Sharing out the kinetic energy in HeH₄⁵⁺ as a piece of the square lattice

Nuclei 1–5, of charges 1, 1, 1, 1, 2, are fixed in the xy plane at (0,0), (0,1), (1,1), (2,1) and (3,1), in units of 0.8. An electron in ℝ³, at distances r₁, …, r₅ from them, has H = −½Δ − 1/r₁ − 1/r₂ − 1/r₃ − 1/r₄ − 2/r₅ in atomic units. How well do fragments of fewer than 5 nuclei bound its ground energy E from below?

Bounds are rounded outwards (lower ones down, upper ones up). Gaps, and the percentages of them closed, come from the printed bounds.

The point group is Cs, and no two sites are equivalent. The distances are
site | to 1 | to 2 | to 3 | to 4 | to 5
1 | 0 | 0.8 | 1.13 | 1.79 | 2.53
2 | 0.8 | 0 | 0.8 | 1.6 | 2.4
3 | 1.13 | 0.8 | 0 | 0.8 | 1.6
4 | 1.79 | 1.6 | 0.8 | 0 | 0.8
5 | 2.53 | 2.4 | 1.6 | 0.8 | 0

If H is an average of Hamiltonians with charges on fewer sites, E is at least the average of their ground energies, since H's ground state is a trial state for each of these fragments. Single atoms do best with charge 6 each and the weights 1/6, 1/6, 1/6, 1/6 and 1/3, which gives E ≥ −18. For more sites, a search with linear programs picks weights, and charges in steps of 0.5. Beyond pairs it skips some sets of sites, favouring the most spread out. Pairs are certified in spheroidal coordinates, larger fragments by Birman–Schwinger.

With nearest-neighbour pairs:
−½Δ − 4/r₁ − 2/r₂ (sites 0.8 apart) ≥ −10.599, weight 1/4
−½Δ − 2/r₂ − 4/r₃ (sites 0.8 apart) ≥ −10.599, weight 1/4
−½Δ − 2/r₄ − 4/r₅ (sites 0.8 apart) ≥ −10.599, weight 1/2
The charges add up: (1/4)(4) = 1 on {1}; (1/4)(2) + (1/4)(2) = 1 on {2}; (1/4)(4) = 1 on {3}; (1/2)(2) = 1 on {4}; (1/2)(4) = 2 on {5}. So E ≥ −(1/4)(10.599) − (1/4)(10.599) − (1/2)(10.599) ≥ −10.599.

With all pairs:
−½Δ − 3/r₁ − 3/r₄ (sites 1.79 apart) ≥ −6.348, weight 1/3
−½Δ − 3/r₂ − 3/r₅ (sites 2.4 apart) ≥ −5.794, weight 1/3
−½Δ − 3/r₃ − 3/r₅ (sites 1.6 apart) ≥ −6.627, weight 1/3
The charges add up: (1/3)(3) = 1 on {1}; (1/3)(3) = 1 on {2}; (1/3)(3) = 1 on {3}; (1/3)(3) = 1 on {4}; (1/3)(3) + (1/3)(3) = 2 on {5}. So E ≥ −(1/3)(6.348) − (1/3)(5.794) − (1/3)(6.627) ≥ −6.257.

With triples:
−½Δ − 1.5/r₁ − 2/r₃ − 2.5/r₅ (sites 1.13, 2.53, 1.6 apart) ≥ −5.215, weight 1/2
−½Δ − 2.5/r₁ − 2/r₄ − 1.5/r₅ (sites 1.79, 2.53, 0.8 apart) ≥ −5.314, weight 1/10
−½Δ − 2.5/r₂ − 2/r₄ − 1.5/r₅ (sites 1.6, 2.4, 0.8 apart) ≥ −5.485, weight 2/5
The charges add up: (1/2)(1.5) + (1/10)(2.5) = 1 on {1}; (2/5)(2.5) = 1 on {2}; (1/2)(2) = 1 on {3}; (1/10)(2) + (2/5)(2) = 1 on {4}; (1/2)(2.5) + (1/10)(1.5) + (2/5)(1.5) = 2 on {5}. So E ≥ −(1/2)(5.215) − (1/10)(5.314) − (2/5)(5.485) ≥ −5.333.

With quadruples:
−½Δ − 2/r₁ − 1/r₃ − 1/r₄ − 2/r₅ (sites 1.13, 1.79, 2.53, 0.8, 1.6, 0.8 apart) ≥ −5.013, weight 1/2
−½Δ − 2/r₂ − 1/r₃ − 1/r₄ − 2/r₅ (sites 0.8, 1.6, 2.4, 0.8, 1.6, 0.8 apart) ≥ −5.228, weight 1/2
The charges add up: (1/2)(2) = 1 on {1}; (1/2)(2) = 1 on {2}; (1/2)(1) + (1/2)(1) = 1 on {3}; (1/2)(1) + (1/2)(1) = 1 on {4}; (1/2)(2) + (1/2)(2) = 2 on {5}. So E ≥ −(1/2)(5.013) − (1/2)(5.228) ≥ −5.121.

All 5 nuclei together, with 10 Sturmian shells each, give −5.064 ≤ E ≤ −5.036 in 1.4 s. Gaps are measured from −5.036.
fragments | site sets tried | lower | gap/(−E) | previous gap closed | added time
atoms | 5 | −18 | 257% | – | –
nearest-neighbour pairs | 4 | −10.599 | 110% | 57% | 0.2 s
all pairs | 10 | −6.257 | 24% | 78% | 0.2 s
triples | 7 | −5.333 | 5.9% | 76% | 13 s
quadruples | 4 | −5.121 | 1.7% | 71% | 20 s

By weight, the chosen pairs are 1.93 apart, against 1.43 over all 10 pairs. Searching again without one pair takes −6.257 to −6.877 for {3,5}, −6.324 for {1,4} and −6.324 for {2,5}. The pair bound lets each fragment choose its own state, with these uncertified moments:
state | ⟨−½Δ⟩ | ⟨1/r⟩ at 1 | ⟨1/r⟩ at 2 | ⟨1/r⟩ at 3 | ⟨1/r⟩ at 4 | ⟨1/r⟩ at 5
{1,4}, charges 3, 3 | 4.02 | 1.73 | – | – | 1.73 | –
{2,5}, charges 3, 3 | 4.30 | – | 1.68 | – | – | 1.68
{3,5}, charges 3, 3 | 3.95 | – | – | 1.76 | – | 1.76
all 5 | 1.9 | 0.593 | 0.678 | 1.11 | 1.56 | 1.51
On average they pay 4.09 of kinetic energy for 10.3 of attraction, where the real state pays 1.9 for 6.9.

The nuclei repel by at least 11.19, so the −10.599 from nearest-neighbour pairs, unlike the atoms' bound, puts this geometry above −2, the energy of He⁺ and 4 distant bare nuclei.